Extending a lower bound as orbitals are added: two empty orbitals and two lone pairs of protonated hydrogen cyanide with its C–N bond stretched to 2.35 Å

Protonated hydrogen cyanide (CH₂N⁺, SMILES C#[NH+]), with its C–N bond stretched from 1.13 to 2.35 Å. It lies along z. We keep 4 electrons in 4 localized RHF/6-31G orbitals, and freeze the other 10. Filled in the mean field: 1 = px(N), 2 = py(N). Empty: 3 = px(C), 4 = py(C).

Let a_p and b_p remove an up and a down electron from orbital p, and E_pq = a_p†a_q + b_p†b_q. Then H = Σ h_pq E_pq + ½ Σ (pq|rs) (E_pq E_rs − δ_qr E_ps) is defined by these rounded integrals, with h_pq = h_qp and (pq|rs) = (qp|rs) = (rs|pq). Any others are set to zero. That can drop small repulsion integrals, apart from their mean field, which we add to h. With that and the rounding, this H is only a model of the active space. Energies are in millihartree.
h11 = −2257, h22 = −2257, h33 = −1301, h44 = −1301, h13 = 284, h24 = 284
(11|11) = 599, (11|22) = 542, (11|33) = 270, (11|44) = 260, (22|22) = 599, (22|33) = 260, (22|44) = 270, (33|33) = 561, (33|44) = 506, (44|44) = 561
(12|12) = 29, (13|13) = 56, (14|14) = 4, (23|23) = 4, (24|24) = 56, (34|34) = 28
(11|13) = −107, (11|24) = −92, (22|13) = −92, (22|24) = −107, (33|13) = 77, (33|24) = 65, (44|13) = 65, (44|24) = 77
(12|14) = −8, (12|23) = −8, (12|34) = 5, (13|24) = 47, (14|23) = 4, (14|34) = 6, (23|34) = 6

We have numbered the empty orbitals roughly in order of falling occupation, from a preliminary diagonalization of the whole active space. We begin with orbitals 1 to 3, dropping every term of H that has another, and then bring back orbital 4. H, E₀, the operators and the sums over orbitals always refer to the orbitals kept so far.

E₀ is the lowest energy of this finite-basis H for 4 electrons with total spin 0. ⟨H⟩ is linear in the moments γ_pq = ⟨E_pq⟩ and Γ(pq|rs) = ⟨E_pq E_rs⟩ − δ_qr γ_ps, the spin-free one- and two-electron reduced density matrices (RDMs). As H is real, we can take the state to be real, with γ_pq = γ_qp and Γ(pq|rs) = Γ(rs|pq) = Γ(qp|sr). Minimizing ⟨H⟩ over all values of the moments that meet a chosen set of necessary conditions is a semidefinite program, and gives a lower bound (the variational 2-RDM method, or bootstrap).

Our operators are the excitations E_pq, the triplet excitations M_pq = √6 b_p†a_q, the singlet pairs S_pq = b_q a_p + b_p a_q, the triplet pairs T_pq = √6 a_q a_p, the hole pairs S† and T†, and c_p = √2 a_p and c†. The square roots only clear fractions. Averaging a state over all directions of its spin leaves γ and Γ unchanged, so we always do so, for trial states too. Then γ and Γ determine the averages of our operators' products. Normal ordering gives
⟨E_pq†E_rs⟩ = δ_pr γ_qs + Γ(qp|rs)
⟨M_pq†M_rs⟩ = 3δ_pr γ_qs − Γ(qp|rs) − 2Γ(qs|rp)
⟨S_pq†S_rs⟩ = Γ(pr|qs) + Γ(ps|qr)
⟨T_pq†T_rs⟩ = Γ(pr|qs) − Γ(ps|qr)
For holes, add 2δ_pq w_rs + 2δ_rs w_pq − δ_ps w_rq − δ_rq w_ps to each Γ(pq|rs), where w = δ − γ.

The N-representability conditions that we impose are:
- Sum rules, two for the number of electrons and one for the total spin: Σ γ_pp = 4, Σ_r Γ(pq|rr) = 3γ_pq and Σ_r Γ(pr|rq) = 0.
- Box bounds: 0 ≤ γ_pp ≤ 2, 0 ≤ Γ(pp|qq) ≤ 4, and any other γ is within ±1 and Γ within ±2.
- ⟨A†A⟩ ≥ 0 for each single operator A above.
- The square O†O has ⟨O†O⟩ ≥ 0 for every real combination O of the operators in a chosen basis, so that their moment matrix ⟨A†B⟩ is positive semidefinite. It has a block for each type of operator, and the constant 1 counts as type E. Complete blocks give the P (S, T), Q (S†, T†) and G (E, M) conditions. With only two holes, as at the start, Q alone would already be exact.

This H is small enough to diagonalize, so we do that first. To make a trial state, we take the main kets of the exact lowest state, and optimize and round their amplitudes. This trial state, which we don't normalize, gives an upper bound. In its kets, pq creates the singlet pair a_p†b_q† + a_q†b_p†, and pp creates a_p†b_p†.
ψ = 100|11 22⟩ + 18|13 22⟩ − 15|22 33⟩
Its energy is U ≈ −5728.111, and its correlation energy, counted from its first ket, is 8.1. The orbitals hold 1.90, 2.00 and 0.10 electrons. By the gap we mean U minus the lower bound, and by a gain or loss a rise or fall of the lower bound. We also solve with complete blocks beforehand, and use that bound and E₀ to judge our progress and decide when to stop.

We start with the operators that come nearest to annihilating ψ, those whose ⟨A†A⟩ in ψ is under 0.2 times its average over all states with this number and spin:
Block E: E12, E13, E21, E23, E33
Block M: all but M12, M31 and M32
Block S: S13, S23, S33
Block S†: all but S13† and S33†
Block T: T13, T23
Block c: c3
Block c†: c1†, c2†
The bound is then −5843.8.

At each step we look for single operators or small groups that would rule out the current minimizer, and shortlist them, mainly by cheap estimates that use ψ. We try each candidate by solving again, and keep the one that raises the bound most per operator. Those that we show or work through are picked afterwards: the winner, and a sample that favours large gains and violations. Choices are made before rounding, and ties or very near ties are broken arbitrarily. Gains, losses and computed bounds follow from the rounded gaps, so a very small gain or loss shows as zero. Moments, matrix entries, weights and other diagnostics are each rounded from unrounded values, so they can disagree in the last digits, or show as zero when small. Numbers are computed in floating point unless they are called proved. Proved bounds are rounded outwards, and the windows between them come from the printed numbers, as do percentages. By the minimizer we mean the optimal moments, taken near their analytic centre if they aren't unique.

In tables, O combines the new operators, and perhaps some already in the basis, so that its square has a negative average at the minimizer.

Steps 1 and 2, showing only what we keep:
step | gap | add | O | ⟨O†O⟩ | in ψ | gain
1 | 115.7 | S33† | S22† + S33† | −8.0 | 3.7 | 111.9
2 | 3.83 | S13† | S13† − 0.5 S33† | −0.89 | 1.7 | 3.82

With 2 operators added, the gap is 0.013. We stop here, and accept this gap against the 0.013 that complete blocks would leave. We try removing each operator in turn, and drop 19 that add little. We keep these, with a gap of 0.013:
Complete blocks: S†

The sum-of-squares certificate for the conditions that we chose, rounded to rational numbers and verified in exact arithmetic, proves E₀ ≥ −5728.124.

With the trial state, we have proved −5728.124 ≤ E₀ ≤ −5728.110, a window of 0.014, or 0.17% of ψ's correlation energy. Our earlier diagonalization gave E₀ ≈ −5728.1236, so the lower bound is off by 0.0004 and the upper by 0.0136.

Now bring back orbital 4, py(C). That can lower E₀, so the last lower bound need not hold.

As before, we first diagonalize H, solve with complete blocks, and make a trial state:
ψ = 200|11 22⟩ + 58|11 24⟩ + 58|13 22⟩ − 41|11 44⟩ − 41|22 33⟩ − 39|13 24⟩ + 15|13 44⟩ + 15|24 33⟩ − 5|33 44⟩
Its energy is U ≈ −5776.775, and its correlation energy, counted from its first ket, is 57. The orbitals hold 1.72, 1.72, 0.28 and 0.28 electrons.

With the basis that we have, the bound is −8456.

The dual solution is a certificate: it writes ⟨H⟩ as the bound plus nonnegative terms, such as weighted squares. A term's slack is its value in ψ, so the slacks add up to the gap and show where the bound, or ψ, falls short. In a tight certificate, an operator's square can therefore have a large weight only if the operator nearly annihilates ψ. A certificate's split into squares isn't unique, so squares that we quote in different places can come from different splits.

No operator in the basis acts on the new orbital yet. So for as long as box bounds account for over 30% of the gap, we try whole classes of operators that do, and keep the class that gains most per operator if it closes at least a fifth of the gap. The gap is 2679.
Terms with most slack, taking at most one from each block: 337(2 + Γ(24|44)) has 636; 314(2 + Γ(24|33)) has 558; 158(2 − Γ(14|43)) has 299.
The off-diagonal moments that lower the minimizer's energy most, relative to ψ, are γ24 = −1 (0.09 in ψ; coefficient 568 in ⟨H⟩, counting every term with this moment), Γ(22|24) = 2 (0.20 in ψ; coefficient −214 in ⟨H⟩), Γ(13|22) = 2 (0.40 in ψ; coefficient −184 in ⟨H⟩) and Γ(24|44) = −2 (−0.11 in ψ; coefficient 154 in ⟨H⟩).
add | gain
E14, E24, E34 | 71
E14, E24, E34, E41, E42, E43, E44 | 663
E41, E42, E43 | 21
M14, M24, M34 | 0
M14, M24, M34, M41, M42, M43, M44 | 785
M41, M42, M43 | 3
S14, S24, S34, S44 | 330
S14†, S24†, S34†, S44† | 1145
T14, T24, T34 | 531
T14†, T24†, T34† | 40
We keep S14†, S24†, S34† and S44†.

The gap is 1534.
Off the diagonal, the energy is lowered most by Γ(11|24) = 2 (0.40 in ψ; coefficient −184 in ⟨H⟩), Γ(13|22) = 2 (0.40 in ψ; coefficient −184 in ⟨H⟩), Γ(13|44) = −2 (−0.22 in ψ; coefficient 130 in ⟨H⟩) and Γ(24|33) = −2 (−0.22 in ψ; coefficient 130 in ⟨H⟩).
add | gain
E14, E24, E34 | 72
E14, E24, E34, E41, E42, E43, E44 | 118
E41, E42, E43 | 17
M14, M24, M34 | 4
M14, M24, M34, M41, M42, M43, M44 | 16
M41, M42, M43 | 0
S14, S24, S34, S44 | 2
T14, T24, T34 | 568
T14†, T24†, T34† | 58
We keep T14, T24 and T34.

We try the classes once more, but the one that gains most per operator would close less than a fifth of the gap, so we leave it out.

Step 1. The gap is 966. We try 22 candidates, and show 9.
Slack in each block or other part of the certificate, leaving out any that rounds to zero: box bounds 867, single operators 18, S† 67, T 14.
(a) The minimizer has γ33 = 0.96 (0.28 in ψ) and Γ(23|34) = 2 (0.11 in ψ; coefficient 12 in ⟨H⟩). For A = T23† and B = T34†,
⟨A†A⟩ = 6 − 3γ22 − 3γ33 + Γ(22|33) − Γ(23|32) = 0
⟨A†B⟩ = 3γ24 + Γ(23|34) − Γ(24|33) = 3.71, ⟨B†B⟩ = 6 − 3γ33 − 3γ44 + Γ(33|44) − Γ(34|43) = 0.16
So O = A − B has ⟨O†O⟩ = −7.3, against 4.0 in ψ.
Adding T23† and T34† would constrain Γ(23|34) and Γ(24|33), whose box-bound terms have slack 272 + 250 = 522. They gain 27.
(b) The minimizer has Γ(13|42) = −2 (0.43 in ψ; coefficient 94 in ⟨H⟩), Γ(12|43) = 2 (−0.21 in ψ; coefficient 10 in ⟨H⟩), Γ(11|44) = 0.70, Γ(14|41) = 0.70, Γ(22|33) = 0.68 and Γ(23|32) = 0.68. For O = T14 − T23,
⟨O†O⟩ = [Γ(11|44) − Γ(14|41)] + [Γ(22|33) − Γ(23|32)] − 2[Γ(12|43) − Γ(13|42)] = 0.00 + 0.00 − 8.00 = −8.00, against 2.6 in ψ.
Adding T23 would constrain Γ(23|34), Γ(24|33), Γ(13|42) and Γ(12|43), whose box-bound terms have slack 272 + 250 + 112 + 84 = 718. It gains 733.
(c) The minimizer has Γ(13|42) = −2 (0.43 in ψ; coefficient 94 in ⟨H⟩) and Γ(12|43) = 2 (−0.21 in ψ; coefficient 10 in ⟨H⟩). For A = T14† and B = T23†,
⟨A†A⟩ = 6 − 3γ11 − 3γ44 + Γ(11|44) − Γ(14|41) = 0
⟨A†B⟩ = Γ(12|43) − Γ(13|42) = 4, ⟨B†B⟩ = 6 − 3γ22 − 3γ33 + Γ(22|33) − Γ(23|32) = 0
So O = A − B has ⟨O†O⟩ = −8.0, against 2.6 in ψ.
Adding T14† and T23† would constrain Γ(13|42) and Γ(12|43), whose box-bound terms have slack 112 + 84 = 196. They gain 110.
Gains from other candidates: E11, E33 and E42 → 245; E13 and E42 → 80; E24 and E33 → 119; T12 → 169; T12†, T14† and T34† → 637; T12† and T34† → 155.
We keep T23, which takes a triplet pair from py(N) and px(C). The new certificate has T23 in the square of T34 + 0.29 T14 − 0.29 T23, with weight 243, and its cross terms with T23 supply 42 of the coefficient 94 of Γ(13|42) in ⟨H⟩.

Step 2. The gap is 233.2. We try 22 candidates, and show 11.
Slack by part: box bounds 147, single operators 7, S† 73, T 6.
Terms with most slack: 78(2 + Γ(13|24)) has 128; the square of S33† + S44† + 0.46 S13† + 0.46 S24† + … with weight 10 has 54.
(a) The minimizer has Γ(14|23) = 2 (0.18 in ψ; coefficient 8 in ⟨H⟩) and Γ(13|24) = −2 (−0.37 in ψ; coefficient 94 in ⟨H⟩). For A = T12† and B = T34†,
⟨A†A⟩ = 6 − 3γ11 − 3γ22 + Γ(11|22) − Γ(12|21) = 0
⟨A†B⟩ = Γ(13|24) − Γ(14|23) = −4, ⟨B†B⟩ = 6 − 3γ33 − 3γ44 + Γ(33|44) − Γ(34|43) = 0.25
So O = A + B has ⟨O†O⟩ = −7.8, against 3.6 in ψ.
Adding T12† and T34† would constrain Γ(13|24) and Γ(14|23), whose box-bound terms have slack 128 + 14 = 142. They gain 139.7.
(b) The minimizer has Γ(14|23) = 2 (0.18 in ψ; coefficient 8 in ⟨H⟩), Γ(22|44) = 1.71 (0.21 in ψ), Γ(11|33) = 1.71 (0.21 in ψ), γ11 = 1.04, γ44 = 0.96, Γ(13|24) = −2, Γ(13|31) = −0.96 and Γ(24|42) = −0.96. For O = M24 + 0.9 M31,
⟨O†O⟩ = [3γ44 − 2Γ(22|44) − Γ(24|42)] + 0.81[3γ11 − 2Γ(11|33) − Γ(13|31)] − 1.8[Γ(13|24) + 2Γ(14|23)] = 0.42 + 0.53 − 3.60 = −2.65, against 3.9 in ψ.
Adding M24 and M31 would constrain Γ(13|24) and Γ(14|23), whose box-bound terms have slack 128 + 14 = 142. They gain 8.3.
(c) The minimizer has Γ(11|22) = 0.17 (3.02 in ψ), Γ(12|21) = −0.08, Γ(33|44) = 0 and Γ(34|43) = 0. For O = T12 + T34,
⟨O†O⟩ = [Γ(11|22) − Γ(12|21)] + [Γ(33|44) − Γ(34|43)] + 2[Γ(13|24) − Γ(14|23)] = 0.25 + 0.00 − 8.00 = −7.75, against 3.6 in ψ.
Adding T12 would constrain Γ(13|24) and Γ(14|23), whose box-bound terms have slack 128 + 14 = 142. It gains 139.8.
Gains from other candidates: E11 and E33 → 1.3; E13 and E24 → 4.2; E13, E24 and E31 → 26.6; E22 and E44 → 1.3; E24 and E31 → 17.8; M14 and M32 → 5.9; M23 and M41 → 5.9; M32 and M41 → 2.6.
We keep T12, which takes a triplet pair from px(N) and py(N).

Step 3. The gap is 93.4. We try 22 candidates, and show 4.
Slack by part: box bounds 4, S† 67, T 22.
Gains from some candidates: M14 and M23 → 4.6; S33 and S44 → 8.7; T13 → 3.3; T13† and T24† → 3.3.
A larger group can help where its members can't. So when progress is slow, we may also add many of a block's operators at once, and repeatedly drop those that the certificate needs least. Of the groups along the way that are small enough for one step (never over 14) and keep over 15% of the gain that the pruning starts with, we take the one that gains most per operator. Blocks that are hardly violated or lack fewer than four operators are left out. A dash means that the operators added gain too little to be worth pruning, or that pruning left no such group.
block | lowest eigenvalue if complete | missing operators | gain from all | group left by pruning | its gain | per operator
E | −2.4 | 17 | 75.7 | 1, E13, E24, E31, E33, E34, E42, E43, E44 | 65.6 | 7.3
M | −5.5 | 16 | 15.7 | M14, M21, M22, M23, M24, M43, M44 | 9.9 | 1.4
S | −2.2 | 10 | 11.7 | S33, S44 | 8.7 | 4.4
T† | −3.4 | 6 | 3.3 | – | – | –
We keep the constant, E13, E24, E31, E33, E34, E42, E43 and E44.

Step 4. The gap is 27.81. We try 22 candidates, and show 11.
(a) The minimizer has Γ(14|32) = 2 (0.00 in ψ; coefficient 8 in ⟨H⟩) and Γ(12|34) = −1.38 (0.00 in ψ; coefficient 10 in ⟨H⟩). For A = T13† and B = T24†,
⟨A†A⟩ = 6 − 3γ11 − 3γ33 + Γ(11|33) − Γ(13|31) = 0
⟨A†B⟩ = Γ(12|34) − Γ(14|32) = −3.38, ⟨B†B⟩ = 6 − 3γ22 − 3γ44 + Γ(22|44) − Γ(24|42) = 0
So O = A + B has ⟨O†O⟩ = −6.8, against 0 in ψ.
Adding T13† and T24† gains 3.38.
(b) The minimizer has Γ(34|34) = −0.35 (0.00 in ψ; coefficient 28 in ⟨H⟩) and Γ(14|34) = −0.47 (0.00 in ψ; coefficient 12 in ⟨H⟩). For A = S33, B = S44, C = S13 and D = S24,
⟨A†A⟩ = 2Γ(33|33) = 0
⟨A†B⟩ = 2Γ(34|34) = −0.70, ⟨B†B⟩ = 2Γ(44|44) = 0
⟨A†C⟩ = 2Γ(13|33) = −0.56, ⟨B†C⟩ = 2Γ(14|34) = −0.95, ⟨C†C⟩ = Γ(11|33) + Γ(13|31) = 0.65
⟨A†D⟩ = 2Γ(23|43) = −0.95, ⟨B†D⟩ = 2Γ(24|44) = −0.56, ⟨C†D⟩ = Γ(12|34) + Γ(14|32) = 0.62, ⟨D†D⟩ = Γ(22|44) + Γ(24|42) = 0.65
So O = A + B + 0.5C + 0.5D has ⟨O†O⟩ = −3.8, against 0.02 in ψ.
Adding S13, S24, S33 and S44 gains 23.38.
(c) The minimizer has Γ(14|32) = 2 (0.00 in ψ; coefficient 8 in ⟨H⟩), γ33 = 0.34, γ44 = 0.34, Γ(14|41) = −0.34 and Γ(23|32) = −0.34. For O = E14 − E23,
⟨O†O⟩ = [γ44 + Γ(14|41)] + [γ33 + Γ(23|32)] − 2Γ(14|32) = 0.00 + 0.00 − 4.00 = −4.00, against 0.13 in ψ.
Adding E14 and E23 gains 8.26, and separately they gain 2.95 and 2.95.
Gains from other candidates: E12 → 3.64; E21 → 3.64; E23 → 2.95; S13, S33 and S44 → 14.05; S24 and S33 → 3.67; S24, S33 and S44 → 14.05; S33 and S44 → 5.63; T13 → 3.38.
We keep S13, S24, S33 and S44.

With 22 operators added, the gap is 4.43. We stop here to keep the program small. We try removing each operator in turn, and drop E34, E43 and T24, which add little. The gap is then 4.43.

The sum-of-squares certificate for the conditions that we chose, rounded to rational numbers and verified in exact arithmetic, proves E₀ ≥ −5781.21. These are some of its main squares:
weight | operator | slack
263 | S12† − 0.24 S14† − 0.24 S23† + 0.06 S34† | 0.03
209 | T34 + 0.23 T14 − 0.23 T23 + 0.06 T12 | 0.02
139 | S11† − 0.49 S13† + 0.07 S33† + 0.05 S22† + … | 0.01
138 | S22† − 0.49 S24† + 0.07 S44† + … | 0.01
57 | E44 + E33 + 0.61 E13 − 0.71 + … | 0.02

With the trial state, we have proved −5781.21 ≤ E₀ ≤ −5776.77, a window of 4.44, or 7.8% of ψ's correlation energy. Our earlier diagonalization gave E₀ ≈ −5776.83, so the lower bound is off by 4.38 and the upper by 0.06.

Here is a summary, with the gaps that complete blocks would leave, alone and with the T1 and T2 conditions (⟨O†O + OO†⟩ ≥ 0 for every cubic O):
orbitals | operators kept | gap | with P, Q and G | with T1 and T2 too
3 | 6 | 0.013 | 0.013 | 0.013
4 | 25 | 4.43 | 0.068 | 0.055